A two-electron CdSe quantum dot in a magnetic field

Two electrons move in a continuous plane with ħω₀ = 5 meV of parabolic confinement and a perpendicular field of 10 T. CdSe is modelled by one band with m* = 0.13, dielectric constant 9.5 and |g*| = 0.7, taking 1 hartree = 27211.4 meV and μ_B = 0.057884 meV/T as exact. Is the ground state a singlet or a triplet?

Bounds on ε, on energies and on the fields at which levels change order are rounded outwards (lower ones down, upper ones up). Percentages come from the printed bounds.

In meV, ½ħω_c = 0.057884 × 10/0.13 = 4.4526, ħω = √(5² + 4.4526²) = 6.6952, and the effective hartree is 27211.4 × 0.13/9.5² = 39.196. So the relative motion is p² + r²/4 + λ/r with λ = √(39.196/6.6952) = 2.4196. If λ/r raises its lowest level of angular momentum m by ε, the energy is 6.6952(2 + m + ε) − 4.4526m, less 0.7 × 0.057884 × 10 = 0.4052 for the triplets of odd m. Only m ≥ 0 can win.

In the free state, Bazley gives ε ≥ min(λ/⟨r⟩, 2), and first order ε ≤ λ⟨r⟩/(2m + 1). The tangent 1/r ≥ 3/2a − r²/2a³ leaves an oscillator.
m | ⟨r⟩ | Bazley | a | tangent | first order
0 | √(π/2) | 1.930 | 1.9 | 1.9102 + 1(√0.2945 − 1), so 1.452 | 3.033
1 | (3/2)√(π/2) | 1.287 | 2.3 | 1.5780 + 2(√0.6023 − 1), so 1.130 | 1.517
2 | (15/8)√(π/2) | 1.029 | 2.6 | 1.3959 + 3(√0.7247 − 1), so 0.949 | 1.138

Now let f be that state times n powers of r. Rayleigh–Ritz gives upper bounds, and the inner projection λ/r ≥ λ|g⟩⟨g|r|g⟩⁻¹⟨g|, on the functions g = (free Hamiltonian − energy)f, gives lower ones.
m | at λ = 0 | simple bounds | n = 8
0 | 13.390 | [26.312, 33.697] | [26.66043, 26.66044]
1 | 15.228 | [23.844, 25.385] | [24.31995, 24.31996]
2 | 17.876 | [24.764, 25.495] | [25.09284, 25.09285]
The tangent at a = 3 puts m = 3 above 25.294 even with the Zeeman term, and rises by about 1.6 for each further m. So the ground state is the m = 1 triplet, with the m = 2 singlet 0.77288 to 0.77290 meV higher. Of the listed m, the simple bounds would leave m = 1 and 2 open.

The first five m have these energies at other fields, where a higher m may lie lower.
B (T) | ħω | λ | m = 0 | m = 1 | m = 2 | m = 3 | m = 4
0 | √(25 + 0²) = 5.000 | 2.800 | [21.025, 21.026] | [22.742, 22.743] | [26.188, 26.189] | [30.280, 30.281] | [34.674, 34.675]
2.5 | √(25 + 1.113²) = 5.122 | 2.766 | [21.441, 21.442] | [21.999, 22.000] | [24.531, 24.532] | [27.518, 27.519] | [31.014, 31.015]
5 | √(25 + 2.226²) = 5.473 | 2.676 | [22.625, 22.626] | [22.129, 22.130] | [23.931, 23.932] | [26.018, 26.019] | [28.830, 28.831]
15 | √(25 + 6.6789²) = 8.3431 | 2.167 | [31.930, 31.931] | [27.995, 27.996] | [28.113, 28.114] | [27.948, 27.949] | [29.416, 29.417]
20 | √(25 + 8.905²) = 10.21 | 1.959 | [37.726, 37.727] | [32.364, 32.365] | [32.040, 32.041] | [31.168, 31.169] | [32.388, 32.389]
30 | √(25 + 13.36²) = 14.26 | 1.658 | [49.810, 49.811] | [41.910, 41.911] | [41.040, 41.041] | [39.078, 39.079] | [40.124, 40.125]

These selected pairs of levels provably change order:
m | n | between (T) | width/upper end | time
0 and 1 | 2 | 3.20 and 5.47 | 41% | 0.42 s
0 and 1 | 3 | 3.7931 and 3.7946 | 0.040% | 0.24 s
0 and 1 | 4 | 3.79373 and 3.79376 | 0.00079% | 0.25 s
1 and 3 | 8 | 14.82364 and 14.82365 | 6.7×10⁻⁵% | 0.28 s
1 and 2 | 8 | 16.16700 and 16.16701 | 6.2×10⁻⁵% | 0.26 s